A particle in a floor plan of 15 rectangles

· · A · ·
B C D · ·
E F G H ·
I J K L M
· N O · ·

The columns are 4, 1, 4, 2 and 1 wide, and the rows, from the top, 1, 4, 3, 1 and 2 high. Bound the lowest eigenvalue λ of the continuum −∇² in the lettered region, with ψ = 0 on its walls. How is the kinetic energy shared between the directions?

Bounds, including the ranges in percent, are rounded outwards (lower ones down, upper ones up). Gaps and those ranges come from the printed bounds.

Enlarging the region lowers λ, so the enclosing 12×11 box gives λ ≥ π²(1/144 + 1/121) ≥ 0.1501. Rounding it into a disc of the same area 95 also lowers it (Faber–Krahn), so λ ≥ 2.4048²π/95 ≥ 0.1912. Along a wall-to-wall chord of length ℓ, the kinetic energy is at least π²/ℓ² per unit probability. Summed over the axis-parallel chords through a point, 1/ℓ² is 1/144 + 1/121 = 265/17424 in K; 1/121 + 1/121 = 2/121 in G; 1/144 + 1/100 = 61/3600 in J; 1/121 + 1/100 = 221/12100 in F; 1/121 + 1/81 = 202/9801 in D; 1/100 + 1/81 = 181/8100 in C; and no less in A, B, E, H, I, L, M, N and O. So λ ≥ 265π²/17424 ≥ 0.1501.

The inscribed 9×8 rectangle BCDEFGIJK gives λ ≤ 145π²/5184 ≤ 0.2761. A better trial state mixes the normalized ground states of four rectangles, each extended by zero: u₁ on BCDEFGIJK (9×8, level 0.2761), u₂ on CDFGJKNO (5×10, level 0.4935), u₃ on ADGKO (4×11, level 0.6985) and u₄ on EFGHIJKL (11×4, level 0.6985). Where they overlap, (∫uᵢuⱼ, ∫∇uᵢ·∇uⱼ) is (0.628, 0.139) for u₁u₂; (0.493, 0.101) for u₁u₃; (0.565, 0.134) for u₁u₄; (0.916, 0.437) for u₂u₃; (0.578, 0.105) for u₂u₄; (0.458, 0.0748) for u₃u₄. These are rounded to the safe side, and ψ = 20u₁ + 3u₂ + u₃ + u₄ has ∫ψ² ≥ 538.56 and ∫|∇ψ|² ≤ 145.7601, so λ ≤ 0.2707.

Hersch's method gives each shared edge its own number p, and adds p∫ψ² over that edge to the energy on one side and −p∫ψ² on the other, which changes nothing in total. Each rectangle then separates into intervals with these Robin coefficients at their ends (∞ at walls), and λ is at least the lowest rectangle's level. The table gives each interval's two coefficients and its ground state, with rounded constants and coordinates measured within the rectangle, and adds up the exact levels, each rounded down.

rectangle | x ends: ground state | y ends: ground state | level ≥
A | (∞, ∞): sin(πx/4) | (−1.12, ∞): sinh(0.607(1−y)) | 0.616 − 0.369 = 0.247
B | (∞, −0.12): sin(0.297x) | (−0.03, ∞): sin(0.373(4−y)) | 0.087 + 0.138 = 0.225
C | (0.12, −0.04): cos(0.271x − 0.42) | (−0.01, ∞): sin(0.386(4−y)) | 0.073 + 0.149 = 0.222
D | (0.04, ∞): sin(0.417(4−x)) | (−0.12, 1.12): sin(0.219(4−y) + 0.19) | 0.173 + 0.048 = 0.221
E | (∞, −0.15): sin(0.263x) | (0.82, 0.03): sin(0.398y + 0.45) | 0.069 + 0.158 = 0.227
F | (0.15, −0.03): cos(0.333x − 0.42) | (0.49, 0.01): cos(0.334y − 0.97) | 0.111 + 0.111 = 0.222
G | (0.03, 0.71): sin(0.313(4−x) + 0.42) | (0.32, 0.12): cos(0.354y − 0.74) | 0.097 + 0.125 = 0.222
H | (−0.71, ∞): sinh(0.585(2−x)) | (0.64, ∞): sin(0.757(3−y)) | −0.343 + 0.573 = 0.230
I | (∞, −0.55): sinh(0.535x) | (∞, −0.82): sin(0.722y) | −0.287 + 0.520 = 0.233
J | (0.55, −0.22): cos(0.434x − 0.90) | (1.07, −0.49): sin(0.216y + 0.20) | 0.188 + 0.046 = 0.234
K | (0.22, 0.91): sin(0.410(4−x) + 0.42) | (0.57, −0.32): sin(0.250y + 0.41) | 0.168 + 0.062 = 0.230
L | (−0.91, 3.11): sinh(0.880(2−x) + 0.29) | (∞, −0.64): sin(1.00y) | −0.776 + 1.005 = 0.229
M | (−3.11, ∞): sinh(3.10(1−x)) | (∞, ∞): sin(πy) | −9.594 + 9.869 = 0.275
N | (∞, −0.52): sin(1.14x) | (∞, −1.07): sinh(1.04y) | 1.309 − 1.075 = 0.234
O | (0.52, ∞): sin(0.576(4−x)) | (∞, −0.57): sinh(0.329y) | 0.332 − 0.108 = 0.224

Hence λ ≥ 0.221, set by D. Subdividing tightens this. Each row below uses the optimal p on its grid for the lower bound, and Rayleigh–Ritz with piecewise biquadratic functions for the upper one. Graded parts grow as 1:3:5:… from both ends.

parts per side | numbers p | functions | lower | upper | gap/upper | time
1 | 20 | 41 | 0.224 | 0.239 | 6.3% | 5 ms
2 equal | 100 | 201 | 0.2283 | 0.2359 | 3.2% | 10 ms
4 equal | 440 | 881 | 0.2315 | 0.2352 | 1.6% | 30 ms
8 equal | 1840 | 3681 | 0.2332 | 0.2349 | 0.72% | 0.1 s
8 graded | 1840 | 3681 | 0.23393 | 0.23471 | 0.33% | 0.1 s
16 graded | 7520 | 15041 | 0.23445 | 0.23468 | 0.098% | 0.9 s

The certificate's 0.221 closes 69% of the gap between Faber–Krahn's 0.1912 and the upper bound 0.23468.

Let T be the ground state's kinetic energy along the x axis. Multiplying that term by t is the same as dividing lengths along the axis by √t, and the new level is at most 0.23468 + (t − 1)T.

t | lower | upper | hence
0.25 | 0.13943 | 0.13964 | T ≤ 0.127
0.64 | 0.19187 | 0.19218 | T ≤ 0.119
0.81 | 0.21225 | 0.21259 | T ≤ 0.119
1.21 | 0.25809 | 0.25851 | T ≥ 0.111
1.44 | 0.28364 | 0.28409 | T ≥ 0.111
4 | 0.55070 | 0.55151 | T ≥ 0.105

With 0.23445 ≤ λ ≤ 0.23468, T is 47% to 51% of λ along x (the best trial state has 48.9%).